Charge transfer with three strictly correlated electrons on 8 sites of a triangular lattice

A finite lattice model has three electrons, at most one per site. Along two unit vectors at 60°, the sites are A (1,0), B (2,0), C (3,0), D (2,1), E (1,2), F (2,2), G (0,3), H (1,3):

  A B C
     D
    E F
   G H

The Coulomb pair energy 120/r is rounded to w = 120, 69, 60, 45, 40 at squared distances r² = 1, 3, 4, 7, 9. For 0 ≤ x ≤ 0.8 the mean occupations are ρ = A x, B 0.3, C 0.2, D 0.9 − x, E 0.8 − x, F 0.5, G 0.2, H 0.1 + x. A plan is a mixture of configurations (lists of occupied sites) with these means, and V(x) is the least mean repulsion of any plan.

The pair energies are
    B   C   D   E   F   G   H
A 120  60  69  60  45  45  40
B     120 120  69  60  45  45
C         120  60  69  40  45
D             120 120  60  69
E                 120 120 120
F                      69 120
G                         120

Lower bounds. For a potential u on the sites, let c be the least of repulsion minus summed u over the 56 configurations. Averaging over a plan gives V(x) ≥ c + Σ u_i ρ_i(x), a line of slope u_A + u_H − u_D − u_E. Each u below is optimal at the stated x, and a configuration that attains c is in brackets.
1. At x = 0, u = (0, 60, 51, 171, 135, 111, 24, 60) has c = 249 − 306 = −57 (ADE) and Σuρ = 356.4 − 246x, so V ≥ 299.4 − 246x.
2. At x = 0.8, u = (40, 60, 0, 33, 69, 60, 45, 96) has c = 205 − 196 = 9 (ABH) and Σuρ = 151.5 + 34x, so V ≥ 160.5 + 34x.
3. Lines 1 and 2 cross at x ≈ 0.50, where u = (0, 24, 24, 99, 122, 122, 47, 98) has c = 178 − 197 = −19 (ADH) and Σuρ = 278.9 − 123x, so V ≥ 259.9 − 123x.
4. Lines 1 and 3 cross at x ≈ 0.32, where u = (0, 51, 51, 131, 127, 80, 47, 56) has c = 249 − 258 = −9 (ADE) and Σuρ = 300 − 202x, so V ≥ 291 − 202x.
5. Lines 2 and 3 cross at x ≈ 0.63, where u = (0, 20, 11, 44, 80, 71, 9, 60) has c = 145 − 71 = 74 (ACH) and Σuρ = 155.1 − 64x, so V ≥ 229.1 − 64x.
6. Lines 1 and 4 cross at x ≈ 0.19, where u = (0, 56, 51, 167, 131, 111, 20, 60) has c = 249 − 298 = −49 (ADE) and Σuρ = 347.6 − 238x, so V ≥ 298.6 − 238x.
7. Lines 3 and 4 cross at x ≈ 0.39, where u = (0, 47, 47, 122, 122, 76, 47, 52) has c = 178 − 174 = 4 (ADH) and Σuρ = 283.5 − 192x, so V ≥ 287.5 − 192x.
8. Lines 3 and 5 cross at x ≈ 0.52, where u = (0, 20, 24, 57, 80, 84, 9, 60) has c = 145 − 84 = 61 (ACH) and Σuρ = 175.9 − 77x, so V ≥ 236.9 − 77x.
9. Lines 4 and 6 cross at x ≈ 0.21, where u = (0, 55, 51, 135, 131, 80, 51, 60) has c = 249 − 266 = −17 (ADE) and Σuρ = 309.2 − 206x, so V ≥ 292.2 − 206x.

Upper bounds. At both ends, and wherever the highest line changes, a plan attains it:
x = 0: 0.2 BDE + 0.2 CDE + 0.2 DEF + 0.2 DFG + 0.1 BEF + 0.1 DEH costs 0.2·309 + 0.2·300 + 0.2·360 + 0.2·249 + 0.1·249 + 0.1·309 = 299.4.
Lines 1 and 6, x = 0.8/8 = 0.1: 0.2 BEF + 0.2 CDE + 0.2 DFG + 0.1 ADE + 0.1 BDH + 0.1 DEF + 0.1 DEH costs 0.2·249 + 0.2·300 + 0.2·249 + 0.1·249 + 0.1·234 + 0.1·360 + 0.1·309 = 274.8.
Lines 6 and 9, x = 6.4/32 = 0.2: 0.3 BEF + 0.2 ADH + 0.2 CDE + 0.2 DFG + 0.1 DEH costs 0.3·249 + 0.2·178 + 0.2·300 + 0.2·249 + 0.1·309 = 251.
Lines 9 and 4, x = 1.2/4 = 0.3: 0.3 ADH + 0.3 BEF + 0.2 DFG + 0.1 CDE + 0.1 CEH costs 0.3·178 + 0.3·249 + 0.2·249 + 0.1·300 + 0.1·225 = 230.4.
Lines 4 and 7, x = 3.5/10 = 0.35: 0.35 ADH + 0.3 BEF + 0.15 DFG + 0.1 CEH + 0.05 CDG + 0.05 CEF costs 0.35·178 + 0.3·249 + 0.15·249 + 0.1·225 + 0.05·220 + 0.05·249 = 220.3.
Lines 7 and 3, x = 27.6/69 = 0.4: 0.4 ADH + 0.2 BEF + 0.1 BFG + 0.1 CEF + 0.1 CEH + 0.1 DFG costs 0.4·178 + 0.2·249 + 0.1·174 + 0.1·249 + 0.1·225 + 0.1·249 = 210.7.
Lines 3 and 8, x = 23/46 = 0.5: 0.4 ADH + 0.2 BFG + 0.1 AEF + 0.1 BFH + 0.1 CEF + 0.1 CEH costs 0.4·178 + 0.2·174 + 0.1·225 + 0.1·225 + 0.1·249 + 0.1·225 = 198.4.
Lines 8 and 5, x = 7.8/13 = 0.6: 0.3 ADH + 0.2 BFG + 0.1 ACH + 0.1 AEF + 0.1 AFH + 0.1 BFH + 0.1 CEH costs 0.3·178 + 0.2·174 + 0.1·145 + 0.1·225 + 0.1·205 + 0.1·225 + 0.1·225 = 190.7.
Lines 5 and 2, x = 68.6/98 = 0.7: 0.3 AFH + 0.2 ACH + 0.2 ADH + 0.2 BFG + 0.1 BEH costs 0.3·205 + 0.2·145 + 0.2·178 + 0.2·174 + 0.1·234 = 184.3.
x = 0.8: 0.4 AFH + 0.2 ACH + 0.1 ABH + 0.1 ADH + 0.1 BFG + 0.1 BGH costs 0.4·205 + 0.2·145 + 0.1·205 + 0.1·178 + 0.1·174 + 0.1·210 = 187.7.
Mixing neighbouring plans attains it in between, so V is exact throughout. Its greatest sag below its end-to-end chord is 32.85, and relative to that the largest gap was 66% with 2 lines, 20% with 3 or 4, 3.1% with 5 to 7 and 1.1% with 8.

At a kink two potentials are optimal, so their difference stops a combination of counts n from fluctuating:
x | slope | in every optimal plan
0.1 | −246 → −238 | n(ACFH) = 1
0.2 | −238 → −206 | 31n(G) − n(B) − 31n(F) − 32n(D) = −32, and also n(BD) = 1
0.3 | −206 → −202 | n(ACF) = 1
0.35 | −202 → −192 | 4n(AG) − n(E) − 5n(D) = −1, and also n(DE) = 1
0.4 | −192 → −123 | 3n(FH) + n(AEG) = 4
0.5 | −123 → −77 | 19n(AC) + 17n(B) − 2n(DE) = 17, and also n(ABC) = 1
0.6 | −77 → −64 | n(CDF) = 1
0.7 | −64 → 34 | 51n(AB) + 47n(GH) = 98
For any bias b between −64 and 34, V(x) − bx is least at x = 0.7.